Three charges: bounding the mean inverse distance between particles 1 and 2 from both sides by a moment bootstrap

Particles 1, 2 and 3 move with masses 1, 1 and 1 and charges −1, −1 and 4, and their centre of mass is at rest. The distances of 1 and 2 from 3 are a and b, and from each other u. Throughout, ∇² stands for Σ∇ᵢ²/mᵢ and ∇f·∇g for Σ∇ᵢf·∇ᵢg/mᵢ, summed over the moving particles. E is the ground-state energy. In units with ħ = 1, in which the Coulomb energy of unit charges at unit distance is 1,
  H = −∇²/2 + V, with V = −4/a − 4/b + 1/u.
Take it as known from a trial state that E ≤ −7.0569. The trial state's other means are not bounds, however. The task is to bound the mean inverse distance between particles 1 and 2 in the exact state, without a basis set.

The configurations are |a − b| ≤ u ≤ a + b. The cosines of the triangle's angles at 1, 2 and 3 are c₁ = (a² + u² − b²)/(2au), c₂ = (b² + u² − a²)/(2bu) and c = (a² + b² − u²)/(2ab). The lowest state is unique and has no nodes, so it is a function of a, b and u that is symmetric in a and b. With Δ = ∇²,
  |∇a|² = 2, |∇b|² = 2, |∇u|² = 2, ∇a·∇b = c, ∇a·∇u = c₁, ∇b·∇u = c₂, Δa = 4/a, Δb = 4/b, Δu = 4/u.
The quantity to bound is the mean of O = 1/u. In the trial state, which comes from a large variational calculation, this mean is about 1.29 (computed).

Let ψ be the lowest state, ⟨X⟩ the mean of X with weight |ψ|², and g = ∇ ln ψ. For any function f, ⟨f(H − E)⟩ = 0, which after integrating by parts reads
  ⟨f|g|²/2 + f(V − E) − Δf/4⟩ = 0.
For any vector field Y, integrating by parts gives
  ⟨Y·g + div Y/2⟩ = 0,
where div(h∇v) = ∇h·∇v + hΔv. Here Y and ∇f must stay bounded near the charges, have no jumps, and grow at most like a power, so that no boundary term is left. The bootstrap keeps a few of these identities, forgets that they come from a wave function, and allows any probability distribution of the configuration and of g that satisfies them. The bound is the most extreme mean of any allowed distribution. An identity that this distribution already satisfies can't improve it alone. One that it violates may not either, if other distributions tie with it. To prove a bound, add the identities with multipliers, so that f and Y become sums, and κ multiplies the virial theorem, ⟨|g|²/2 − V′/2⟩ = 0, where V′ is the derivative of V with respect to a dilation, which multiplies each term by its degree in length. Completing the square in g gives
  ⟨f(V − E) − κV′/2 − Δf/4 + div Y/2 − |Y|²/(2(f + κ))⟩ ≤ 0, provided that f ≥ 0 and f + κ ≥ 0.
As f ≥ 0, this stays true with E raised to −7.0569. Call the function in these brackets U. Then if O + U ≥ C everywhere, ⟨O⟩ ≥ C, and if O − U ≤ C everywhere, ⟨O⟩ ≤ C. “Proved” means that this was verified rigorously for all configurations by Bernstein subdivision. Proved bounds are rounded outwards. Limits are for ε → 0⁺, and a vanishing probability can still add to a mean that is large there. The distributions are rounded, so they meet even the kept identities only to within about 3% of their terms.

Each round scans a list of 25 simple identities for single additions, taking each f with its matching Y. It also looks for groups, by adding all the identities up to some degree and, if they gain, dropping the least useful in turn. It sets aside additions that gain too little, are numerically doubtful, or would bring more than 8 new identities or 18 in all. Of the rest it keeps the one with the largest estimate of ln(old gap/new gap)/(n + 1), even if another has a better bound. Here n is the number of identities added, and the gap is to the trial state's mean of O. Any other additions shown are picked afterwards, and only if their bounds are worse and don't nearly tie. The tests on the distributions also come afterwards, and play no part in the choice.

First the lower bound. Start with (1) and (2):
  (1) f = 1: ⟨|g|²⟩/2 − 4⟨1/a⟩ − 4⟨1/b⟩ + ⟨1/u⟩ − E = 0.
  (2) Y = ∇a + ∇b: ⟨∇a·g⟩ + ⟨∇b·g⟩ + 2⟨1/a⟩ + 2⟨1/b⟩ = 0.
These alone give nothing beyond the range of O itself (computed).

Round 1. Some of the candidate identities:
  (3) Y = ∇u: ⟨∇u·g⟩ + 2⟨1/u⟩ = 0.
  (4) f = u: ⟨u|g|²⟩/2 − ⟨1/u⟩ + 1 − 4⟨u/a⟩ − 4⟨u/b⟩ − E⟨u⟩ = 0.
  (5) Y = u∇a + u∇b: ⟨u∇a·g⟩ + ⟨u∇b·g⟩ + ⟨c₁ + c₂⟩/2 + 2⟨u/a⟩ + 2⟨u/b⟩ = 0.
  (6) Y = u∇u: ⟨u∇u·g⟩ + 3 = 0.
  (7) f = a + b: ⟨(a + b)|g|²⟩/2 − ⟨1/a⟩ − ⟨1/b⟩ − 8 − 4⟨a/b⟩ + ⟨a/u⟩ − 4⟨b/a⟩ + ⟨b/u⟩ − E⟨a + b⟩ = 0.
  (8) Y = a∇b + b∇a: ⟨b∇a·g⟩ + ⟨a∇b·g⟩ + 2⟨a/b⟩ + 2⟨b/a⟩ + ⟨c⟩ = 0.
  (9) The virial theorem, from ⟨[H, G]⟩ = 0 for the generator G of dilations: ⟨|g|²⟩/2 − 2⟨1/a⟩ − 2⟨1/b⟩ + ⟨1/u⟩/2 = 0.
Adding identities to those kept so far would give (computed):
  (3), (4), (5), (6), (7) and (8): ⟨O⟩ ≥ 1.07
  (9): no gain (meaning under about 1% of what is left to gain)
  (3): no gain
Keep (3), (4), (5), (6), (7) and (8). Leaving one of them out would give, for example (computed):
  (3), (4), (5), (6) and (7) alone: ⟨O⟩ ≥ 0.01
  (3), (4), (5), (7) and (8) alone: ⟨O⟩ ≥ 0.72
With f = 0.002 + 0.2152a + 0.2152b + 0.3646u and Y = (0.16 + 0.66b + 0.5u)∇a + (0.16 + 0.66a + 0.5u)∇b + (0.6u − 0.3)∇u, ⟨O⟩ ≥ 1.06 is proved.
The allowed distribution with the smallest ⟨O⟩ is about this one (computed), which no wave function has:
  probability 0.84 at a = 1.18, b = 0.37, u = 1.21 (86° apart as seen from 3), with g = −1.3∇a − 1.99∇b − 0.55∇u
  probability 0.16 at a = 0.61, b = 0.2, u = 0.41 (in line on the same side of 3), with g = −1.53∇a − 2.36∇b + 0.17∇u
  probability 0.11ε² at a = 1/ε² + 1/ε, b = 1/ε², u = 1/ε (both far away, in line on the same side of 3), with g = −1.53∇a − 1.53∇b
  probability 0.051ε² at a = 1/ε² + 0.5/ε, b = 0.5/ε, u = 1/ε² + 1/ε (both far away, in line on opposite sides of 3), with g = −0.862∇a − 2∇b − 1.03∇u

Round 2. Some of the candidate identities, tested on this distribution with E = −7.0569:
  (10) f = ab: ⟨ab|g|²⟩/2 − ⟨a/b⟩ − ⟨b/a⟩ − 4⟨a⟩ + ⟨ab/u⟩ − 4⟨b⟩ − ⟨c⟩/2 − E⟨ab⟩ = 0.
    Here the left side tends to +∞.
  (11) Y = ab∇a + ab∇b: ⟨ab∇a·g⟩ + ⟨ab∇b·g⟩ + ⟨a(6 + c)⟩/2 + ⟨b(6 + c)⟩/2 = 0.
    Here the left side tends to −∞.
  (12) Y = a∇a + b∇b: ⟨a∇a·g⟩ + ⟨b∇b·g⟩ + 6 = 0.
    Here the left side is −4.30 − 2.02 + 6.00 ≈ −0.32.
  (13) f = au + bu: ⟨(au + bu)|g|²⟩/2 − ⟨c₁ + c₂⟩/2 − ⟨a/u⟩ − ⟨u/a⟩ − ⟨b/u⟩ − ⟨u/b⟩ + ⟨a⟩ − 4⟨au/b⟩ − 4⟨bu/a⟩ + ⟨b⟩ − 8⟨u⟩ − E⟨au + bu⟩ = 0.
    Here the left side tends to +∞.
  (14) Y = au∇b + bu∇a: ⟨bu∇a·g⟩ + ⟨au∇b·g⟩ + 2⟨au/b⟩ + 2⟨bu/a⟩ + ⟨ac₂⟩/2 + ⟨bc₁⟩/2 + ⟨uc⟩ = 0.
    Here the left side tends to −∞.
  (15) Y = au∇a + bu∇b: ⟨au∇a·g⟩ + ⟨bu∇b·g⟩ + 6⟨u⟩ + ⟨ac₁⟩/2 + ⟨bc₂⟩/2 = 0.
    Here the left side tends to −∞.
  (9) as above.
    Here the left side is 7.82 − 1.95 − 6.14 + 0.54 ≈ 0.27.
Adding identities to those kept so far would give (computed):
  (10) and (11): ⟨O⟩ ≥ 1.138
  (12): ⟨O⟩ ≥ 1.101
  (13), (14) and (15): ⟨O⟩ ≥ 1.102
  (9): no gain
Keep (10) and (11). Leaving one of them out would give, for example (computed):
  (10) alone: ⟨O⟩ ≥ 1.136
With f = 0.027 + 0.194a + 0.194b + 0.408u + 0.006ab and Y = (0.18 + 0.7b + 0.51u − 0.009ab)∇a + (0.18 + 0.7a + 0.51u − 0.009ab)∇b + (0.62u − 0.3)∇u, ⟨O⟩ ≥ 1.131 is proved.
The allowed distribution with the smallest ⟨O⟩ is about this one (computed), which no wave function has:
  probability 0.52 at a = 1.23, b = 0.42, u = 1.23 (80° apart as seen from 3), with g = −1.29∇a − 1.95∇b − 0.54∇u
  probability 0.19 at a = 0.315, b = 0.295, u = 0.61 (in line on opposite sides of 3), with g = −1.76∇a − 1.8∇b − 0.2∇u
  probability 0.15 at a = 1.84, b = 1.16, u = 1.5 (54° apart as seen from 3), with g = −1.41∇a − 1.79∇b − 0.51∇u
  probability 0.14 at a = 0.76, b = 0.29, u = 0.47 (in line on the same side of 3), with g = −1.46∇a − 2.24∇b + 0.02∇u
  probability 0.099ε at a = 1/ε + 0.18, b = 0.18, u = 1/ε + 0.36 (particle 1 far away, in line on opposite sides of 3), with g = −0.843∇a − 2∇b − 1.03∇u
  probability 0.0071ε² at a = 2/ε, b = 1/ε, u = 1/ε (both far away, in line on the same side of 3), with g = 1.5∇a + 1.5∇b

Round 3. Some of the candidate identities, tested on this distribution with E = −7.0569:
  (12) as above.
    Here the left side is −4.10 − 2.05 + 6.00 ≈ −0.15.
  (16) Y = u²∇u: ⟨u²∇u·g⟩ + 4⟨u⟩ = 0.
    Here the left side tends to −∞.
  (13) as above.
    Here the left side tends to −∞.
  (14) as above.
    Here the left side tends to +∞.
  (17) f = a² + b²: ⟨(a² + b²)|g|²⟩/2 − 6 − 4⟨a²/b⟩ + ⟨a²/u⟩ − 4⟨a⟩ − 4⟨b²/a⟩ + ⟨b²/u⟩ − 4⟨b⟩ − E⟨a² + b²⟩ = 0.
    Here the left side tends to −∞.
  (18) Y = a²∇a + b²∇b: ⟨a²∇a·g⟩ + ⟨b²∇b·g⟩ + 4⟨a⟩ + 4⟨b⟩ = 0.
    Here the left side tends to −∞.
  (9) as above.
    Here the left side is 6.99 − 2.58 − 4.99 + 0.57 ≈ −0.01.
  (19) Y = a∇u + b∇u: ⟨(a + b)∇u·g⟩ + ⟨c₁ + c₂⟩/2 + 2⟨a/u⟩ + 2⟨b/u⟩ = 0.
    Here the left side is −4.08 + 0.54 + 2.06 + 0.94 ≈ −0.54.
  (20) f = u²: ⟨u²|g|²⟩/2 − 3 − 4⟨u²/a⟩ − 4⟨u²/b⟩ + ⟨u⟩ − E⟨u²⟩ = 0.
    Here the left side tends to −∞.
  (21) Y = u²∇a + u²∇b: ⟨u²∇a·g⟩ + ⟨u²∇b·g⟩ + 2⟨u²/a⟩ + 2⟨u²/b⟩ + ⟨u(c₁ + c₂)⟩ = 0.
    Here the left side tends to +∞.
Adding identities to those kept so far would give (computed):
  (12), (13), (14), (16), (17) and (18): ⟨O⟩ ≥ 1.185
  (9): no gain
  (19): ⟨O⟩ ≥ 1.145
  (20) and (21): no gain
  (12): ⟨O⟩ ≥ 1.144
Keep (12), (13), (14), (16), (17) and (18). Leaving one of them out would give, for example (computed):
  (12), (13), (14), (16) and (18) alone: ⟨O⟩ ≥ 1.154
  (12), (13), (14), (16) and (17) alone: ⟨O⟩ ≥ 1.161
With f = 0.1026 + 0.074a + 0.074b + 0.4743u + 0.04a² − 0.05ab + 0.055au + 0.04b² + 0.055bu and Y = (0.256 − 0.13a + 0.5b + 0.6u + 0.1a² − 0.1ab + 0.19bu)∇a + (0.256 + 0.5a − 0.13b + 0.6u − 0.1ab + 0.19au + 0.1b²)∇b + (−0.29 + 0.66u + 0.069u²)∇u, ⟨O⟩ ≥ 1.18 is proved.
One more round was tried, but did not end in a better proved bound.

Now the upper bound. Start with (1) and (2).
With f = 1 and Y = 2∇a + 2∇b, ⟨O⟩ ≤ 5 is proved.
The allowed distribution with the largest ⟨O⟩ is about this one (computed), which no wave function has:
  probability 1 at a = 2, b = 1, u = 1 (in line on the same side of 3), with g = −2∇a − 2∇b
  probability 4.5ε at a = 1 + ε, b = ε, u = 1 (particle 2 at 3, in line on the same side of 3), with g = −2∇a − 2∇b
  probability 3.9ε at a = 1 + ε, b = 1, u = ε (particles 1 and 2 together), with g = −2∇a − 2∇b

Round 1. Some of the candidate identities, tested on this distribution with E = −7.0569:
  (4) as above.
    Here the left side is 12.0 − 4.9 + 1.0 − 2.0 − 22.0 + 7.1 ≈ −8.8.
  (5) as above.
    Here the left side is −6.0 − 6.0 + 0 + 1.0 + 11.0 ≈ 0.0.
  (3) as above.
    Here the left side is 0 + 9.80 ≈ 9.80.
  (9) as above.
    Here the left side is 12.0 − 1.0 − 11.0 + 2.5 ≈ 2.5.
Adding identities to those kept so far would give (computed):
  (4) and (5): no gain
  (3): ⟨O⟩ ≤ 2.1
  (9): ⟨O⟩ ≤ 4.3
Keep (3). With f = 0.26 and Y = 0.52∇a + 0.52∇b + 0.37∇u, ⟨O⟩ ≤ 2.08 is proved.
The allowed distribution with the largest ⟨O⟩ is about this one (computed), which no wave function has:
  probability 1 at a = 1.5/ε, b = 1.5/ε, u = 1/ε (both far away, 39° apart as seen from 3), with g = −2∇a − 2∇b − 1.42∇u
  probability 4.1ε at a = 2.5ε, b = 1.5ε, u = 2ε (both at 3, 53° apart as seen from 3), with g = −2∇a − 2∇b − 1.42∇u
  probability 1.6ε at a = 1 + ε, b = ε, u = 1 (particle 2 at 3, in line on the same side of 3), with g = −2∇a − 2∇b − 1.42∇u

Round 2. Some of the candidate identities, tested on this distribution with E = −7.0569:
  (7) as above.
    Here the left side tends to +∞.
  (8) as above.
    Here the left side tends to −∞.
  (12) as above.
    Here the left side tends to −∞.
  (9) as above.
    Here the left side is 15.0 − 3.3 − 8.7 + 1.0 ≈ 4.0.
Adding identities to those kept so far would give (computed):
  (7), (8) and (12): ⟨O⟩ ≤ 2.03
  (9): ⟨O⟩ ≤ 1.67
Keep (9). With f = 0.12, Y = 0.48∇a + 0.48∇b + 0.38∇u and κ = 0.24, ⟨O⟩ ≤ 1.68 is proved.
The allowed distribution with the largest ⟨O⟩ is about this one (computed), which no wave function has:
  probability 0.52 at a = 0.58, b = 0.58, u = 0.5 (51° apart as seen from 3), with g = −1.33∇a − 1.33∇b − 1.06∇u
  probability 0.48 at a = 0.88, b = 0.88, u = 0.76 (51° apart as seen from 3), with g = −1.33∇a − 1.33∇b − 1.06∇u
  probability 1.1ε at a = 1 + ε, b = ε, u = 1 (particle 2 at 3, in line on the same side of 3), with g = −1.33∇a − 1.33∇b − 1.06∇u

Round 3. Some of the candidate identities, tested on this distribution with E = −7.0569:
  (4) as above.
    Here the left side is 4.37 − 1.67 + 1.00 − 3.45 − 7.85 + 4.41 ≈ −3.19.
  (5) as above.
    Here the left side is −2.47 − 2.47 + 0.43 + 1.73 + 3.93 ≈ 1.15.
  (7) as above.
    Here the left side is 10.1 − 1.4 − 2.5 − 8.0 − 8.4 + 1.2 − 4.0 + 1.2 + 10.2 ≈ −1.6.
  (8) as above.
    Here the left side is −2.86 − 2.86 + 4.20 + 2.00 + 0.63 ≈ 1.11.
  (12) as above.
    Here the left side is −2.86 − 2.86 + 6.00 ≈ 0.28.
  (13) as above.
    Here the left side is 6.59 − 0.43 − 1.16 − 0.86 − 1.16 − 1.96 + 0.72 − 6.90 − 2.50 + 0.72 − 5.00 + 6.66 ≈ −5.28.
  (14) as above.
    Here the left side is −1.86 − 1.86 + 3.45 + 1.25 + 0.16 + 0.16 + 0.39 ≈ 1.69.
  (15) as above.
    Here the left side is −1.86 − 1.86 + 3.75 + 0.16 + 0.16 ≈ 0.35.
  (20) as above.
    Here the left side is 2.85 − 3.00 − 2.16 − 6.56 + 0.62 + 2.87 ≈ −5.38.
  (21) as above.
    Here the left side is −1.61 − 1.61 + 1.08 + 3.28 + 0.54 ≈ 1.68.
  (10) as above.
    Here the left side is 3.82 − 2.10 − 1.00 − 2.90 + 0.84 − 2.90 − 0.31 + 3.86 ≈ −0.69.
  (11) as above.
    Here the left side is −2.16 − 2.16 + 2.40 + 2.40 ≈ 0.48.
Adding identities to those kept so far would give (computed):
  (4), (5), (7), (8) and (12): ⟨O⟩ ≤ 1.50
  (13), (14) and (15): no gain
  (4) and (5): no gain
  (20) and (21): no gain
  (10) and (11): no gain
Keep (4), (5), (7), (8) and (12). Leaving one of them out would give, for example (computed):
  (4), (5), (7) and (8) alone: ⟨O⟩ ≤ 1.67
  (4), (5), (7) and (12) alone: ⟨O⟩ ≤ 1.67
With f = 0.062 + 0.265a + 0.265b − 0.2615u, Y = (0.57 + 0.4a + 0.41b − 0.403u)∇a + (0.57 + 0.41a + 0.4b − 0.403u)∇b + 0.29∇u and κ = 0.3, ⟨O⟩ ≤ 1.51 is proved.

Round 4. Some of the candidate identities:
  (22) Y = au∇u + bu∇u: ⟨(au + bu)∇u·g⟩ + 3⟨a⟩ + 3⟨b⟩ + ⟨u(c₁ + c₂)⟩/2 = 0.
  (23) Y = a²∇b + b²∇a: ⟨b²∇a·g⟩ + ⟨a²∇b·g⟩ + 2⟨a²/b⟩ + 2⟨b²/a⟩ + ⟨ac⟩ + ⟨bc⟩ = 0.
Adding identities to those kept so far would give (computed):
  (10) and (11): ⟨O⟩ ≤ 1.479
  (6): no gain
  (17), (18) and (23): ⟨O⟩ ≤ 1.449
  (6), (16), (17), (19), (22) and (23): ⟨O⟩ ≤ 1.369
  (19): no gain
Keep (6), (16), (17), (19), (22) and (23). Leaving one of them out would give, for example (computed):
  (6), (17), (19), (22) and (23) alone: ⟨O⟩ ≤ 1.413
  (6), (16), (17), (19) and (23) alone: ⟨O⟩ ≤ 1.409
With f = 0.192 + 0.469a + 0.469b − 0.074u + 0.025a² + 0.025b², Y = (1.079 + 0.61a + 0.98b − 0.19u + 0.05b²)∇a + (1.079 + 0.98a + 0.61b − 0.19u + 0.05a²)∇b + (0.254 − 0.23a − 0.23b + 0.76u + 0.1au + 0.1bu − 0.117u²)∇u and κ = 0.46, ⟨O⟩ ≤ 1.373 is proved.

Together, 1.18 ≤ ⟨O⟩ ≤ 1.373.